Stretching zero-point energy of FSrCl

Consider the 2 bonds of FSrCl, leaving out all other motion: 1 is Sr–F (2.112 Å, a = 1.44 Å⁻¹); 2 is Sr–Cl (2.641 Å, a = 1.22 Å⁻¹). With Δrᵢ a bond's extension and aᵢ its Morse parameter, let xᵢ = aᵢΔrᵢ ∈ ℝ, pᵢ = −i∂/∂xᵢ and yᵢ = 1 − exp(−xᵢ). Wilson's kinetic matrix and B3LYP/def2-TZVPP force constants, rounded and without couplings under 0.4%, give symmetric matrices g and f. In cm⁻¹, H = p·gp + y·fy, with

p·gp = 2.24p₁² + p₂² − 0.5p₁p₂,
y·fy = 26200y₁² + 20300y₂² + 4400y₁y₂.

Bound its lowest eigenvalue E. All claims are about this model, not about experiment.

Bounds, including any figure marked "at least" or "at most", are rounded outwards (lower ones down, upper ones up); within lower bounds, ε and d·η/2 are rounded up, and the bonds' energies down, while the full N is shrunk slightly. The percentages below come from the printed numbers.

Uncoupled, each bond would be a Morse oscillator with energy √(gᵢᵢfᵢᵢ) − gᵢᵢ/4, in all 241.696 + 142.228 = 383.924. Since |2gᵢⱼpᵢpⱼ| ≤ ε(gᵢᵢpᵢ² + gⱼⱼpⱼ²) for ε = |gᵢⱼ|/√(gᵢᵢgⱼⱼ), and likewise for f, paying for the cross terms leaves the shares (0.832, 0.832) of the gᵢᵢ and (0.904, 0.904) of the fᵢᵢ. So E ≥ 209.63 + 123.35 = 332.98, and with one quantum in bond 2 the next level is at least 578.45.

Completing a square with any vector field F(x) gives p·gp ≥ div F − F·g⁻¹F. Take F = N(y − η) for a matrix N with diagonal d, so that div F = Σdᵢ(1 − yᵢ), and put η = f⁻¹d/2. What remains is a quadratic form, and

E ≥ tr N − d·η/2 whenever f − Nᵀg⁻¹N ⪰ 0.

For N = diag(233.4, 134.5) that matrix has the pivots 1180, 23.2, and E ≥ 367.9 − 0.69. The choice N = √(gf) makes the matrix vanish. Its trace is half the sum of the harmonic frequencies 281.0, 482.3, which before their rounding is at least 381.6281. It has d = (241.11, 140.52) and η = (0.00435, 0.00299), whose unrounded values give d·η/2 ≤ 0.7345. A rounded version that passes the test exactly is N = [241.1, −0.39; −11.4, 140.51], which gives 380.875.

From above, take the product of exp(−bᵢ(1 − mᵢ)xᵢ + bᵢyᵢ), with b = (108.2, 142.5) and means ⟨y⟩ = m = (0.00437, 0.00304). Its energy is 191.69 (kinetic) + 191.55 (variances) + 0.75 (m·fm). Ritz's method multiplies it by polynomials in y. Each distance below is to the best opposite bound, 380.897996 or 380.898089, relative to the anharmonic correction 0.7345.

method | bound | distance | time
N diagonal | ≥ 367.21 | 1860% | 30 ms
N full (4 entries) | ≥ 380.8936 | 0.61% | 3 ms
degree 0 (1 function) | ≤ 384.0 | 422% | 20 ms
degree 2 (6 functions) | ≤ 380.933 | 4.8% | 20 ms
degree 4 (15 functions) | ≤ 380.89861 | 0.084% | 20 ms
degree 6 (28 functions) | ≤ 380.898089 | 0.013% | 20 ms

Temple's inequality, with the variance 0.01814 at degree 6 and the next level's bound 578.45, gives E ≥ 380.897996. That beats the full N. So 380.897996 ≤ E ≤ 380.898089 for FSrCl, and the uncoupled value is too high by at least 3.0.

Relative to the diagonal, bonds 1 and 2 are coupled by −0.167 in g and 0.095 in f, and their y's have correlation −0.127 in the Ritz state. Ignoring it costs at most 14 from below (N diagonal) and at most 3.2 from above (a product).

Gaps and ratios use the printed bounds unless stated. Intermediate decimals and uncertified values are each rounded from full precision. The final lower bound is from Temple's inequality. The rounded N that is printed proves less.